Casimir bounds for Mn₁₂ as a ring of 4 diamonds

Sites 1, 4, 7, 10 are Mn³⁺ (s = 2); sites 2, 3, 5, 6, 8, 9, 11, 12 are Mn²⁺ (s = 5/2). H = Σ J Sᵢ·Sⱼ over 20 bonds (model values, cm⁻¹):
J = 3 on 2–3, 5–6, 8–9, 11–12
J = 2 on 1–2, 1–3, 1–11, 1–12, 2–4, 3–4, 4–5, 4–6, 5–7, 6–7, 7–8, 7–9, 8–10, 9–10, 10–11, 10–12
Bound E₀, the lowest of its 1.0×10⁹ energies, by splitting H into solvable pieces.

Bounds are rounded outwards (lower ones down, upper ones up). Gaps, the slack and its shares come from the printed numbers.

If H is a sum of pieces, E₀ is at least the sum of their lowest eigenvalues. S(A) sums the spins on the sites A, so S(A)² = Σ s(s+1) + 2Σ Sᵢ·Sⱼ. Two such spins of sizes a and b, coupled to c (written a ⊗ b → c), have S(A)·S(B) = [c(c+1) − a(a+1) − b(b+1)]/2. Images are under the 128 symmetries generated by (5 6), (11 12), (8 9), (2 3), (2 11)(3 12)(4 10)(5 8)(6 9) and (1 4)(5 11)(6 12)(7 10).

Minimizing each bond, E₀ ≥ −16×2×2×(5/2 + 1) − 4×3×(5/2)×(5/2 + 1) = −329. That would need S₁·S(2,3,11,12) = −4×7 = −28, below its minimum −22.

A star is a site with some of its neighbours. A linear program shares the couplings among stars:
  0.5 S₁·S(2,3,11,12) ≥ −0.5×2×(10 + 1) = −11; likewise S₄·S(2,3,5,6), S₇·S(5,6,8,9) and S₁₀·S(8,9,11,12)
  1.5 S₂·S(1,3,4) ≥ −1.5×(5/2)×(13/2 + 1) = −28.125 [8 images]
Pairs in several pieces get their full J: 1.5 + 0.5 = 2 on 1–2; 2×1.5 = 3 on 2–3 (and pairs equivalent by symmetry). So E₀ ≥ −4×11 − 8×28.125 = −269. No weights do better: ⟨Sᵢ·Sⱼ⟩ = −5.5 on 1–2, 1–3, 1–11, 1–12, 2–4, 3–4, 4–5, 4–6, 5–7, 6–7, 7–8, 7–9, 8–10, 9–10, 10–11, 10–12; −7.75 on 2–3, 5–6, 8–9, 11–12 obeys all such inequalities at this energy. But it makes S(1,2,3)² = 23.5 + 2×(−2×5.5 − 7.75) = −14, below its minimum 0.

Adding triangles:
  0.5 S₁·S(2,3,11,12) ≥ −0.5×2×(10 + 1) = −11; likewise S₄·S(2,3,5,6), S₇·S(5,6,8,9) and S₁₀·S(8,9,11,12)
  0.75 S(1,2,3)² ≥ 0 [8 images]
Pairs in several pieces get their full J: 1.5 + 0.5 = 2 on 1–2; 2×1.5 = 3 on 2–3 (and pairs equivalent by symmetry). Subtract the squares' s(s+1) terms, 6×6 + 12×8.75 = 141. So E₀ ≥ −4×11 − 141 = −185. Bicliques such as S(1,4)·S(2,3) gain nothing.

S(A)², S(B)² and S(A)·S(B) commute, so mixed pieces are solvable too, bonded or not:
  2 S(1,4)·S(2,3) + 1.5 S(2,3)² is least at 4 ⊗ 3 → 1: 2×(−15) + 1.5×12 = −12 [4 images]
Subtract the squares' s(s+1) terms, 12×8.75 = 105. So E₀ ≥ −4×12 − 105 = −153.

Any state's mean energy bounds E₀ from above. A collinear state with 2, 3, 5, 6, 8, 9, 11, 12 down frustrates 2–3, 5–6, 8–9, 11–12 and gives −16×10 + 4×18.75 = −85. In a coupled state Sᵢ acts as gᵢS(A) (projection theorem), with g = 1 at first. Joining A to B adds the energy K times the product S(A)·S(B), where K = Σ J gᵢgⱼ over the bonds between them:
  Align S(7,10) to 4: g = 1/2.
  S₂ with S₃, 5/2 ⊗ 5/2 → 2: product (6 − 8.75 − 8.75)/2 = −5.75, K = 3, energy −17.25; g scales by 1/2 and 1/2.
  S₅ with S₆, 5/2 ⊗ 5/2 → 2: product (6 − 8.75 − 8.75)/2 = −5.75, K = 3, energy −17.25; g scales by 1/2 and 1/2.
  S₁₁ with S₁₂, 5/2 ⊗ 5/2 → 2: product (6 − 8.75 − 8.75)/2 = −5.75, K = 3, energy −17.25; g scales by 1/2 and 1/2.
  S(2,3) with S(11,12), 2 ⊗ 2 → 4: product (20 − 6 − 6)/2 = 4, K = 0, energy 0; g scales by 1/2 and 1/2.
  S₁ with S(2,3,11,12), 2 ⊗ 4 → 2: product (6 − 6 − 20)/2 = −10, K = 4×2×(1/4) = 2, energy −20; g scales by (6 − 10)/6 = −2/3 and 5/3.
  S₈ with S₉, 5/2 ⊗ 5/2 → 2: product (6 − 8.75 − 8.75)/2 = −5.75, K = 3, energy −17.25; g scales by 1/2 and 1/2.
  S(1,2,3,11,12) with S(5,6), 2 ⊗ 2 → 4: product (20 − 6 − 6)/2 = 4, K = 0, energy 0; g scales by 1/2 and 1/2.
  S(7,10) with S(8,9), 4 ⊗ 2 → 2: product (6 − 20 − 6)/2 = −10, K = 4×2×(1/2)×(1/2) = 2, energy −20; g scales by (20 − 10)/6 = 5/3 and −2/3.
  S₄ with S(7,8,9,10), 2 ⊗ 2 → 4: product (20 − 6 − 6)/2 = 4, K = 0, energy 0; g scales by 1/2 and 1/2.
  S(1,2,3,5,6,11,12) with S(4,7,8,9,10), 4 ⊗ 4 → 0: product (0 − 20 − 20)/2 = −20, K = 2×2×(5/24)×(1/2) + 2×2×(1/4)×(1/2) + 2×2×(1/4)×(5/12) + 2×2×(5/24)×(5/12) = 121/72, energy −605/18.
So E₀ ≤ −4×17.25 − 2×20 − 605/18 = −2567/18, with S = 0.

method | certified E₀ | relative gap to −146.04
20 bonds | ≥ −329.00 | 125%
+ 76 stars | ≥ −269.00 | 84%
+ 8 triangles | ≥ −185.00 | 27%
+ 4 bicliques | ≥ −185.00 | 27%
4 pieces as above | ≥ −153.00 | 4.8%
best mixed pieces found on pairs, ≤ 6 connected sites, stars or bicliques (<0.1 s) | ≥ −152.73 | 4.6%
SDP, ⟨O†O⟩ ≥ 0 for O linear in the spins (7 moments, <0.1 s) | ≥ −169.01 | 16%
SDP, O quadratic (109 moments, 0.2 s) | ≥ −147.19 | 0.79%
collinear | ≤ −85.00 | 42%
coupled | ≤ −142.61 | 2.3%
matrix-product state (80 multiplets kept, S = 0, 3 s) | ≤ −146.04 | 0

Uncertified ⟨Sᵢ·Sⱼ⟩, averaged over images, in the matrix-product state (coupled state in brackets): −2.41 (−2.30) on 1–2, −5.75 (−5.75) on 2–3. The last split's slack, −146.04 + 153 = 6.96, divides among its pieces by how far their means in that state (from unrounded correlations) exceed their minima:
piece | mean | minimum | share with images
2 S(1,4)·S(2,3) + 1.5 S(2,3)² | −10.26 | −12 | 100%